Young-diagram inequalities for an SU(4) strip with three sites, three triangles and one square per cell

For each n ∈ ℤ, the sites aₙ, bₙ and cₙ have four states (colours), P swaps two sites, and

H = Σₙ [2 [P(aₙ, bₙ) + P(aₙ, bₙ₊₁) + P(bₙ, aₙ₊₁)] + P(aₙ, cₙ) + P(cₙ, bₙ₊₁) + P(bₙ, cₙ₊₁) + P(cₙ, aₙ₊₂)].

Bound the ground-state energy per cell, e, in exact rationals.

Bounds are rounded outwards (lower ones down, upper ones up). The gap and percentages come from the printed bounds.

Averaged over n, let x = ⟨P(aₙ, bₙ)⟩, y = ⟨P(aₙ, cₙ) + P(cₙ, bₙ₊₁)⟩/2, z = ⟨P(aₙ, bₙ₊₁)⟩, u = ⟨P(bₙ, aₙ₊₁)⟩ and v = ⟨P(bₙ, cₙ₊₁) + P(cₙ, aₙ₊₂)⟩/2, so that e = 2x + 2y + 2z + 2u + 2v. A block here is two groups of sites, with one coupling inside each and one between them. The sum P(A) of all swaps in a group equals Σ(column − row) over the boxes of its Young diagram, which has at most four rows and is written by row lengths. The swaps across are P(A; B) = P(A ∪ B) − P(A) − P(B), and α⊗β → γ gives the diagrams of A, B and A ∪ B. A block's lowest level, averaged over its images under the lattice's symmetries, is a linear inequality on the means, and a linear program combines these.

Single bonds give x ≥ −1, y ≥ −1, z ≥ −1, u ≥ −1 and v ≥ −1, so e ≥ −2 − 2 − 2 − 2 − 2 = −10. Such blocks of three or four gain nothing in x, y, z, u and v alone.

Blocks of five sites:
- P(a₁, c₁, a₂, a₃; b₂) is least for [211]⊗[1] → [2111], at −5 + 2 = −3, so x + y + z + u ≥ −3 (the last optimum had −4).
- P(a₁, a₂, a₃, c₃; b₂) is least for [211]⊗[1] → [2111], at −5 + 2 = −3, so x + z + u + v ≥ −3 (was −4).
- P(b₁, a₂, b₃, a₄; c₂) is least for [211]⊗[1] → [2111], at −5 + 2 = −3, so y + v ≥ −3/2 (was −2).
Then e = (x + y + z + u) + (x + z + u + v) + (y + v) ≥ −3 − 3 − 3/2 = −15/2 = −7.5. An optimal point is x = −3/4, y = −3/4, z = −3/4, u = −3/4, v = −3/4.

Blocks of six sites:
- P(a₁, c₁, a₂, a₃, c₃; b₂) is least for [221]⊗[1] → [2211], at −5 + 2 = −3, tied with [311]⊗[1] → [3111], so x + y + z + u + v ≥ −3 (was −15/4).
Then e = 2(x + y + z + u + v) ≥ −6. An optimal point is x = −1/2, y = −1, z = −1, u = 0, v = −1/2.

All two-group blocks of up to six among nine consecutive sites (ordered a₁, b₁, c₁, a₂, …), with 16 unknowns, stay at −6.

From above, take products of antisymmetrized blocks. A swap is −1 inside one, and between blocks its mean is the chance of equal colours. Periods of 1, 2, 3 and 4 cells were searched.
- Single sites, repeated every cell: give colour 1 to a₁, colour 2 to b₁ and colour 3 to c₁. Then x = 0, y = 0, z = 0, u = 0 and v = 0, so e ≤ 0.
- Pairs, repeated every four cells: antisymmetrize a₁b₂ in colours {1, 2}, b₁a₂ in colours {3, 4}, a₃b₄ in colours {1, 4} and b₃a₄ in colours {2, 3}; give colour 1 to c₂, c₄ and colour 3 to c₁, c₃. Then x = 0, y = 0, z = (−2×1 + 2×1/4)/4 = −3/8, u = (−2×1 + 2×1/4)/4 = −3/8 and v = 0, so e ≤ −3/2 = −1.5.
- Up to four sites, repeated every four cells: antisymmetrize a₁b₁a₂b₂ in a singlet, c₁a₃c₃b₄ in a singlet and c₂b₃a₄c₄ in a singlet. Then x = (−2×1 + 2×1/4)/4 = −3/8, y = (4×1/4 − 4×1)/8 = −3/8, z = (−2×1 + 2×1/4)/4 = −3/8, u = (−2×1 + 2×1/4)/4 = −3/8 and v = (5×1/4 − 3×1)/8 = −7/32, so e ≤ −55/16 = −3.4375.

Numerically, weighted clusters of 8 sites certify e ≥ −7.776 (0.8 s for the best cluster tried), and a matrix-product state of bond dimension 32 certifies e ≤ −3.994 (28 s). The gap between the rational bounds −6 and −55/16 is 2.56, about 39% of the best upper bound's depth below the infinite-temperature energy of 2.5.

The matrix-product state has x = −0.368, y = −0.615, z = −0.416, u = −0.540 and v = −0.058 (uncertified).

With coupling J on the y and v bonds, e = 2x + 2Jy + 2z + 2u + 2Jv. The inequalities above give:

J | optimal x, y, z, u, v | e ≥
0 to 1 | −1, 0, −1, −1, 0 | −6
1 to 8 | −1/2, −1, −1, 0, −1/2 | −3 − 3J